Sharing out the kinetic energy in He₂H⁴⁺ as a bent triatomic

Nuclei 1–3, of charges 2, 1, 2, are fixed in the xy plane with R₁₂ = 1, R₂₃ = 1 and an angle of 90° at 2, which the x axis bisects. An electron in ℝ³, at distances r₁, r₂, r₃ from them, has H = −½Δ − 2/r₁ − 1/r₂ − 2/r₃ in atomic units. How well do fragments of fewer than 3 nuclei bound its ground energy E from below?

Bounds are rounded outwards (lower ones down, upper ones up). Gaps, and the percentages of them closed, come from the printed bounds.

The point group C₂v makes the sites within {1,3} equivalent. The distances are
site | to 1 | to 2 | to 3
1 | 0 | 1 | 1.41
2 | 1 | 0 | 1

If H is an average of Hamiltonians with charges on fewer sites, E is at least the average of their ground energies, since H's ground state is a trial state for each of these fragments. If each fragment's weight is shared among its images under C₂v, it's enough to match the total charges 4 on {1,3} and 1 on {2}. Single atoms do best with charge 5 each and the weights 4/5 and 1/5, which gives E ≥ −12.5. For more sites, a search with linear programs picks weights, and charges in steps of 0.5. Pairs are certified in spheroidal coordinates.

With nearest-neighbour pairs:
−½Δ − 4/r₁ − 1/r₂ (sites 1 apart) ≥ −9.010, weight 1
Its images average to H, so E ≥ −9.010.

With all pairs:
−½Δ − 2.5/r₁ − 2.5/r₂ (sites 1 apart) ≥ −6.212, weight 2/5
−½Δ − 2.5/r₁ − 2.5/r₃ (sites 1.41 apart) ≥ −5.267, weight 3/5
The charges add up: (2/5)(2.5) + (3/5)(5) = 4 on {1,3}; (2/5)(2.5) = 1 on {2}. So E ≥ −(2/5)(6.212) − (3/5)(5.267) ≥ −5.645.

All 3 nuclei together, with 16 Sturmian shells each, give −4.9182 ≤ E ≤ −4.9136 in 2.4 s. Gaps are measured from −4.9136.
fragments | site sets tried | lower | gap/(−E) | previous gap closed | added time
atoms | 2 | −12.5 | 154% | – | –
nearest-neighbour pairs | 1 | −9.010 | 83% | 46% | 0.1 s
all pairs | 2 | −5.645 | 15% | 82% | 50 ms

By weight, the chosen pairs are 1.25 apart, against 1.14 over all 3 pairs. Searching again without one pair and its equivalents takes −5.645 to −9.010 for {1,3} and −6.154 for {1,2}. The pair bound lets each fragment choose its own state, with these uncertified moments:
state | ⟨−½Δ⟩ | ⟨1/r⟩ at 1,3 | ⟨1/r⟩ at 2
{1,2}, charges 2.5, 2.5 | 3.26 | 1.89 | 1.89
{1,3}, charges 2.5, 2.5 | 2.80 | 1.61 | –
all 3 | 2.0 | 1.42 | 1.29
On average they pay 2.98 of kinetic energy for 8.63 of attraction, where the real state pays 2.0 for 6.9.

The nuclei repel by at least 6.828, so the −5.645 from all pairs, unlike the atoms' bound, puts this geometry above −2, the energy of He⁺ and 2 distant bare nuclei.